The order of the low levels of LiHe₂H⁶⁺ (line, R = 1.25 bohr)

Two electrons move in the continuum around fixed nuclei: Li, He(1), He(2) and H lie on a line in that order, with spacing R, where R = 1.25. In atomic units Ĥ = h₁ + h₂ + 1/r₁₂, with h = −∇²/2 − 3/r_Li − 2/r_He(1) − 2/r_He(2) − 1/r_H. Energies omit the nuclear repulsion, 2/1.25 + 4/1.25 + 6/1.25 + 2/2.5 + 6/2.5 + 3/3.75 = 13.6. The point group is C∞v, of whose rotations about the z axis only multiples of 45° are used to sort the states. Levels are numbered 1¹Σ⁺, 2¹Σ⁺, … in each sector. How much of their order can be proved?

Bounds are rounded outwards (lower ones down, upper ones up). Gaps come from the printed numbers.

The states of h below −1.95 are counted by the eigenvalues above 1 of its Birman–Schwinger kernel. Expanding that in 1540 Sturmians, with a bound on the rest, shows that eigenvalue number 18 is at most 0.969, so there are only 17: 7×σ + 4×π + δ. Gaussian orbitals |i⟩ approximate those, and 4×σ + 3×π more allow for correlation. Bounds on their residuals prove h ≥ Σ eᵢ|i⟩⟨i| − 1.95(1 − P), where P projects on all 27. These are the main ones used below, with their radius about the centre of charge, their mean inverse distance from each kind of centre (which shows where they sit) and their e:

orbital | √⟨r²⟩ | ⟨1/r_Li⟩ | ⟨1/r_He(1)⟩ | ⟨1/r_He(2)⟩ | ⟨1/r_H⟩ | e
1σ | 1.35 | 2.65 | 1.07 | 0.47 | 0.29 | −7.338
2σ | 1.02 | 0.99 | 1.65 | 1.23 | 0.49 | −6.131
3σ | 1.31 | 0.70 | 1.24 | 1.69 | 0.71 | −4.992
1π | 1.47 | 0.74 | 0.87 | 0.59 | 0.36 | −3.738
4σ | 2.2 | 0.49 | 0.61 | 0.84 | 1.12 | −3.144

Without repulsion a configuration has its bare energy, the sum of its e. A state with an electron outside P is only known to lie above −7.338 − 1.95 = −9.288, a ceiling on every bound from these orbitals. Bazley's projection restores part of the repulsion: by Cauchy–Schwarz, 1/r₁₂ is at least the operator that is (Q r₁₂ Q)⁻¹ on a set Q of configurations and 0 elsewhere, so that replacement lowers every level. Here Q holds all 729 products, and the true Ĥ in the same space gives upper bounds (19 s). Each gap is relative to the level's distance below the one-electron ion at −7.336.

level | leading configuration (uncertified) | its bare energy | lower | upper | gap
1¹Σ⁺ | (1σ)² 81% | −7.338 − 7.338 = −14.676 | −13.394 | −13.320 | 1.2%
1³Σ⁺ | 1σ 2σ 97% | −7.338 − 6.131 = −13.469 | −12.853 | −12.843 | 0.18%
2¹Σ⁺ | 1σ 2σ 66% | −7.338 − 6.131 = −13.469 | −12.543 | −12.461 | 1.6%
2³Σ⁺ | 1σ 3σ 97% | −7.338 − 4.992 = −12.330 | −11.750 | −11.734 | 0.36%
3¹Σ⁺ | 1σ 3σ 78% | −7.338 − 4.992 = −12.330 | −11.547 | −11.448 | 2.4%
4¹Σ⁺ | (2σ)² 94% | −6.131 − 6.131 = −12.262 | −11.288 | −11.222 | 1.7%
3³Σ⁺ | 2σ 3σ 99% | −6.131 − 4.992 = −11.123 | −10.472 | −10.452 | 0.64%
1³Π | 1σ 1π 94% | −7.338 − 3.738 = −11.076 | −10.438 | −10.424 | 0.45%
1¹Π | 1σ 1π 89% | −7.338 − 3.738 = −11.076 | −10.391 | −10.367 | 0.79%
4³Σ⁺ | 1σ 4σ 94% | −7.338 − 3.144 = −10.482 | −10.085 | −10.070 | 0.55%

The same calculation puts every other level at −10.060 or above, so exactly 4·1 + 1·2 + 4·3 + 1·6 = 24 states lie lower, counting each level's spin and spatial degeneracy. The proved order is 1¹Σ⁺ < 1³Σ⁺ < 2¹Σ⁺ < 2³Σ⁺ < 3¹Σ⁺ < 4¹Σ⁺ < 3³Σ⁺ < 1³Π < 1¹Π < 4³Σ⁺.

Separate Temple–Lehmann bounds with correlated Gaussians narrow 1¹Σ⁺ to [−13.326292, −13.325969], 1³Σ⁺ to [−12.843826, −12.843559] and 1³Π to [−10.42777, −10.42600].

Where one configuration makes up at least half of both a triplet and a singlet of the same symmetry, the best of these enclosures test Hund's rule. The means are those of the pure configuration in each spin:

configuration | levels | ⟨r₁₂⟩ | ⟨1/r₁₂⟩ | singlet − triplet | lower level
1σ 2σ | 1³Σ⁺, 2¹Σ⁺ | 1.76, 1.44 | 0.656, 1.08 | [0.300559, 0.382826] | triplet
1σ 3σ | 2³Σ⁺, 3¹Σ⁺ | 2.08, 2.00 | 0.589, 0.779 | [0.187, 0.302] | triplet
1σ 1π | 1³Π, 1¹Π | 1.69, 1.58 | 0.699, 0.814 | [0.03500, 0.06077] | triplet